The vertical singlet–triplet gap of CBr₂, by partitioning

CBr₂ lies in the yz plane, with z pointing from C along the bisector of its two equal bonds. It has C–Br = 1.90 Å and ∠BrCBr = 111°. Ĥ is the Coulomb Hamiltonian of 14 electrons (62 more are frozen) in 10 orbitals: 13a₁² 12b₂² 14a₁² 5b₁² 5a₂² 13b₂² 15a₁² of Hartree–Fock (RHF) in cc-pVDZ, and the 3 virtual combinations closest to the STO-3G space. Its rounded integrals define a finite-basis problem, not the continuum one. Energies are in mEh, with totals counted from E(RHF) = −5182.520 Eh. The Fock levels are 13a₁ −779 (55% on Br), 12b₂ −559 (69% on Br), 14a₁ −527 (69% on Br), 5b₁ −495 (85% on Br), 5a₂ −437 (100% on Br), 13b₂ −422 (99% on Br), 15a₁ −382 (55% on Br), 6b₁ 93 (86% on C), 16a₁ 217 (52% on C) and 14b₂ 291 (61% on C). Percentages are uncertified weights of orbitals on sets of like atoms and, below, of vectors in excitations i → a of the RHF determinant (only the largest are listed). The active orbitals are then relaxed to minimize the mean energy of the two states below (CASSCF), and keep their names.

Bound G = E(triplet) − E(singlet) between the lowest states of each spin in these orbitals (labels in C₂v), from growing sets of perturbatively selected configurations. Bounds are rounded outwards. Widths are taken from the printed bounds; other table entries, intermediate steps and diagnostics use unrounded values.

As an exception, the bounds on G come from the printed bounds on the two energies. The Ritz bound U is rounded up.

Each set starts from the heaviest configuration in its spin's lowest state, as found by an untimed diagonalization. The kept configurations give a Ritz bound U, with residual r. Replacing Ĥ's block among the others by anything smaller gives a lower bound, as a small Schur complement. Two choices are a flat floor q, and a scaled diagonal U + κ(D − U), with D each configuration's mean energy. The best q and κ are found from that whole block, and proved by Cholesky factorizations. For small r, the scaled bound is usually about U − e₂/κ, where e₂ = Σr²/(D − U) is the second-order correction.

The singlet (1294 ¹A₁ states) starts from RHF's occupations. Its largest second-order terms are 11.5 (12b₂ 5b₁ → 6b₁ 14b₂), 7.12 (12b₂² → 14b₂²) and 6.96 (12b₂ 15a₁ → 16a₁ 14b₂). With a residual norm of 282.19 and q = 137, the flat bound is 69.83 − √(67.17² + 282.19²) ≈ −220.3.
kept | ms | U | ‖r‖ | q | flat bound | e₂ | κ | scaled bound | state that limits κ
1 | 1000 | 2.7 | 282 | 137 | −220.3 | 87.9 | 0.29 | −175.1 | 40% 5b₁ → 6b₁
7 | 950 | −16.7 | 239 | 139 | −191.8 | 59.4 | 0.35 | −139.9 | 42% 15a₁² → 6b₁²
24 | 970 | −47.4 | 166 | 199 | −187.6 | 26.0 | 0.39 | −126.9 | 26% 13b₂² → 6b₁²
86 | 930 | −69.2 | 97.0 | 414 | −102.9 | 5.69 | 0.43 | −87.6 | 28% 13b₂² → 6b₁²
239 | 1000 | −74.1 | 48.4 | 416 | −90.1 | 1.19 | 0.43 | −77.7 | 28% 13b₂² → 6b₁²
582 | 1500 | −75.22 | 16.5 | 452 | −76.11 | 0.120 | 0.48 | −75.52 | 34% 13b₂² → 6b₁²
With 239 kept, the scaled bound is 2.3 under the uncertified −75.351, and the flat one 15. Plain U − e₂ is no bound: with 24 kept it gives −73.4, above that −75.351.

The triplet (1748 ³B₁ states) starts from 15a₁ → 6b₁. Its largest second-order terms are 44.2 (14a₁ → 6b₁), 12.9 (14a₁ 15a₁ → 6b₁ 16a₁) and 11.1 (13a₁ → 6b₁). With a residual norm of 316.85 and q = 123, the flat bound is 91.51 − √(31.49² + 316.85²) ≈ −227.0.
kept | ms | U | ‖r‖ | q | flat bound | e₂ | κ | scaled bound | state that limits κ
1 | 2100 | 60.1 | 317 | 123 | −227.0 | 165 | 0.21 | −186.9 | 66% 14a₁ → 6b₁
6 | 2600 | 7.1 | 240 | 237 | −159.5 | 54.1 | 0.37 | −121.8 | 32% 5a₂ 13b₂ → 6b₁²
29 | 2600 | −10.2 | 194 | 244 | −144.0 | 33.0 | 0.38 | −87.8 | 32% 5a₂ 13b₂ → 6b₁²
108 | 2600 | −36.4 | 109 | 249 | −131.8 | 7.79 | 0.41 | −59.8 | 35% 5a₂ 13b₂ → 6b₁²
309 | 2500 | −43.4 | 47.7 | 270 | −121.1 | 1.23 | 0.50 | −46.4 | 22% 5a₂ 13b₂² 15a₁ → 6b₁² 16a₁ 14b₂
787 | 4100 | −44.63 | 13.7 | 623 | −45.00 | 0.0850 | 0.53 | −44.83 | 23% 5a₂ 13b₂² 15a₁ → 6b₁² 16a₁ 14b₂
With 309 kept, the scaled bound is 1.7 under the uncertified −44.725, and the flat one 76. Plain U − e₂ is no bound: with 29 kept it gives −43.2, above that −44.725. Ignoring the signs outside the kept 309, as Gershgorin's discs do, would cut κ from 0.50 to −0.84.

Factorizations show that no other symmetry of either spin in this space falls below its bound. Row by row, with the better lower bound, G lies in [−189.6, 235.2], [−105.1, 147.0], [−40.4, 116.7], [9.4, 51.2], [27.7, 34.3] and [30.39, 30.89]. The last is [0.826, 0.841] eV, with a width of 1.6% of the uncertified |G| = 30.63 mEh. In this space the singlet is lower, as row 4 is the first to show.

Varying ∠BrCBr, with new orbitals and about 45% kept:
∠BrCBr | singlet | energy | triplet | energy | G
90° | ¹A₁, 91% RHF's occupations | [−41.97, −41.70] | ³B₁, 82% 15a₁ → 6b₁ | [11.51, 11.71] | [53.21, 53.68]
111° | ¹A₁, 90% RHF's occupations | [−75.52, −75.22] | ³B₁, 83% 15a₁ → 6b₁ | [−44.83, −44.63] | [30.39, 30.89]
130° | ¹A₁, 88% RHF's occupations | [−60.79, −60.51] | ³B₁, 85% 15a₁ → 6b₁ | [−53.58, −53.39] | [6.93, 7.40]
150° | ¹A₁, 83% RHF's occupations | [−23.45, −23.16] | ³B₁, 87% 15a₁ → 6b₁ | [−43.27, −43.09] | [−20.11, −19.64]
170° | ¹A₁, 61% RHF's occupations | [24.44, 24.77] | ³B₁, 84% 15a₁ → 6b₁ | [−22.43, −22.29] | [−47.20, −46.73]

So G falls at each step from 90° to 170°, and it has opposite signs at 130° and 150°.